The Neumann gap of a polyomino of 13 squares

· A B C ·
D E F G H
I J K L ·
M · · · ·

With ∂ψ/∂n = 0 on the boundary of these 13 unit squares, the continuum −∇² has λ₁ = 0. Bound λ₂. Where is its eigenfunction steepest?

Bounds are rounded outwards (lower ones down, upper ones up). Widths come from the printed bounds.

Let m be the mean of ψ on a square. Over adjacent pairs, Σ(m − m′)² ≤ ∫|∇ψ|², and the variance within the squares is at most ∫|∇ψ|²/π². Adding the variances between and within them gives 1/λ₂ ≤ 1/a + 1/π², where a is the gap of the squares' graph Laplacian.

Dropping AE, CG, IJ, JK and KL leaves a tree. Join every pair of squares by its path. By Cauchy–Schwarz, 13/a is at most the largest total length of the paths through one link.

link | smaller side | sizes | each side's summed distances to it | total length
EF | DEIJM | 5, 8 | 7, 11 | 5×8 + 8×7 + 5×11 = 151
DE | DIM | 3, 10 | 3, 20 | 3×10 + 10×3 + 3×20 = 120
BF | ABC | 3, 10 | 2, 18 | 3×10 + 10×2 + 3×18 = 104
FG | GHL | 3, 10 | 2, 18 | 3×10 + 10×2 + 3×18 = 104
DI | IM | 2, 11 | 1, 30 | 2×11 + 11×1 + 2×30 = 93
IM | M | 1, 12 | 0, 41 | 12 + 41 = 53
AB | A | 1, 12 | 0, 29 | 12 + 29 = 41
BC | C | 1, 12 | 0, 29 | 12 + 29 = 41
GH | H | 1, 12 | 0, 29 | 12 + 29 = 41
GL | L | 1, 12 | 0, 29 | 12 + 29 = 41
EJ | J | 1, 12 | 0, 25 | 12 + 25 = 37
FK | K | 1, 12 | 0, 22 | 12 + 22 = 34

So a ≥ 13/151 and λ₂ ≥ 0.0853. The full Laplacian has the diagonal (2, 3, 2, 2, 4, 4, 4, 1, 3, 3, 3, 2, 1). With 0.348 taken off it, the pivots are 1.65, 2.05, 1.16, 1.65, 2.19, 2.04, 1.53, −0.0020, 32.6, 11.0, 5.02, 2.31, 0.0011. Only H's is negative, so a > 0.348 and λ₂ ≥ 0.336. From above, try a bilinear ψ with these corner values:

  ·   0  −3 −10 −12   ·
 12   6  −2  −9 −14 −18
 15  11   2  −8 −14 −18
 21  17   3  −7 −11   ·
 23  24   ·   ·   ·   ·

Summed from A to M, ∫|∇ψ|² = (280 + 300 + 84 + 250 + 556 + 480 + 184 + 96 + 312 + 892 + 606 + 178 + 160)/6 = 2189/3, ∫ψ² = (136 + 1446 + 4596 + 4480 + 928 + 888 + 4648 + 9264 + 9372 + 2890 + 528 + 3688 + 16330)/36 = 29597/18 and ∫ψ = −1/4. Without its mean, ψ gives λ₂ ≤ 0.444. On triangles of diameter h, Crouzeix–Raviart elements with Liu's correction, and conforming linear ones, give these lower and upper bounds:

h | edges | lower | upper | width/upper | time
1 | 87 | 0.375 | 0.442 | 15% | 7 ms
1/2 | 330 | 0.393 | 0.418 | 6.0% | 10 ms
1/4 | 1284 | 0.4002 | 0.4092 | 2.2% | 30 ms
1/8 | 5064 | 0.4028 | 0.4063 | 0.86% | 0.2 s (also bounding λ₃ to λ₆)

As the last mesh also gives λ₃ ≥ 0.950, the level is simple. An accurate trial state spends these percentages of its kinetic energy in each square, uncertified:

 ·  5  6  2  ·
 6 13 10  6  2
10 19 12  4  ·
 5  ·  ·  ·  ·

E, J and K take 44% of it, on 23% of the area.